Delsarte–Yudin bounds for 70 axes on ℝP⁹ with the frame potential (1 − r²)⁴

N = 70 undirected axes in ℝ¹⁰ act as classical particles. Two at an angle θ have the distance r = sin θ. The energy E sums (1 − r²)⁴ over all 2415 pairs, and E₀ is its minimum.

Bounds are rounded outwards (lower ones down, upper ones up). Gaps come from the printed bounds.

With t = cos²θ, a pair has f(t) = t⁴. The zonal polynomials of ℝP⁹ are P₁ = (10t − 1)/9, P₂ = (56t² − 24t + 1)/33, P₃ = (1344t³ − 1120t² + 210t − 5)/429, P₄ = (8448t⁴ − 10752t³ + 4032t² − 448t + 7)/1287, … By the addition theorem, each structure factor S_k = 1 + (1/35) Σ_pairs P_k(t) is a sum of squares. For h = Σ c_k P_k,
E = 2450 c₀ − 35 h(1) + Σ_pairs (f − h) + 35 Σ_(k≥1) c_k S_k,
so E₀ ≥ 2450 c₀ − 35 h(1) if h ≤ f and c₁, c₂, … ≥ 0.

Where should h touch f? The uniform moments are ⟨t^j⟩ = 1/10, 1/40, 1/112, … If S₁ to S_m vanished, a particle's 69 partners would have Σ t^j = 70⟨t^j⟩ − 1 = 6, 3/4, −3/8, … up to j = m. Rule m, the Gauss or Radau quadrature for these sums, puts w partners at each root t of a polynomial. As f's derivatives are nonnegative, its Hermite interpolant there is an h ≤ f. Each has c_k ≥ 0, and proves E₀ ≥ 35 Σ w f. The last column is the rule's own 1 + Σ w P_(m+1)(t), which no real configuration can make negative. All entries are calculated from the unrounded t and w.
m | polynomial | t (w) | f(t) | lower bound | S_(m+1)
1 | 23t − 2 | 2/23 (69) | 5.718×10⁻⁵ | 0.138 | −0.39
2 | t(8t − 1) | 0 (21), 1/8 (48) | 0, 0.0002441 | 0.410 | 1.5
At m = 3, 28t² + 54t − 5 has a root outside (0, 1). Rule 2 has S₄ = 0.93, S₅ = 0.91, S₆ = 1.1, S₇ = 0.91, S₈ = 1.0, and nothing negative up to k = 14, so by duality those degrees add nothing.

For an explicit h of degree 2, round the nodes to 0, 0.12, 0.12 (doubled where h is tangent). Calculated unrounded and shown to 6 decimals, f's divided differences are
order 0: 0, 0.000207, 0.000207
order 1: 0.001728, 0.006912
order 2: 0.0432
h = 0.001728t + 0.0432t(t − 0.12)
= −0.003456t + 0.0432t²
= 0.000734 + 0.013552 P₁ + 0.025457 P₂.
Here f − h = t(t − 0.12)² f⁽³⁾(ξ)/6 ≥ 0, h(1) = 0.03974 and E₀ ≥ 0.40.

The best of 1000 numerical descents has, numerically, 16 kinds of site, with t from 0 to 0.183. Its verified energy gives 0.410 ≤ E₀ ≤ 0.540. Relative to the upper bound, the gap is 74% at degree 1 and 24% at 2.

Of the remaining gap of 0.130, Σ (f − h) supplies 78.0% (all shares are uncertified, and from unrounded values). Here the trial's pairs are assigned to the relaxed optimum's nearest shell in t:
r | partners, relaxed | partners, trial | share of gap
0.935 | 48.0 | 42.83 | 49.5%
1.000 | 21.0 | 26.17 | 28.5%
The S_k supply 22.0%. Forbidding P_k at degree 2 adds the last column to the relative gap. A 0 means zero within the solvers' tolerance.
k | c_k | relaxed S_k | trial S_k | share of gap | loss
1 | 0.0146 | 0 | 0.0032 | 1.3% | 76%
2 | 0.0276 | 0 | 0.028 | 20.7% | 50%

No slack term can exceed the gap, so a ground state has every r ≥ 0.61 (by interval bounds on the last f − h; the trial's least is 0.904) and S₁ ≤ 0.130/(35c₁) ≤ 0.26.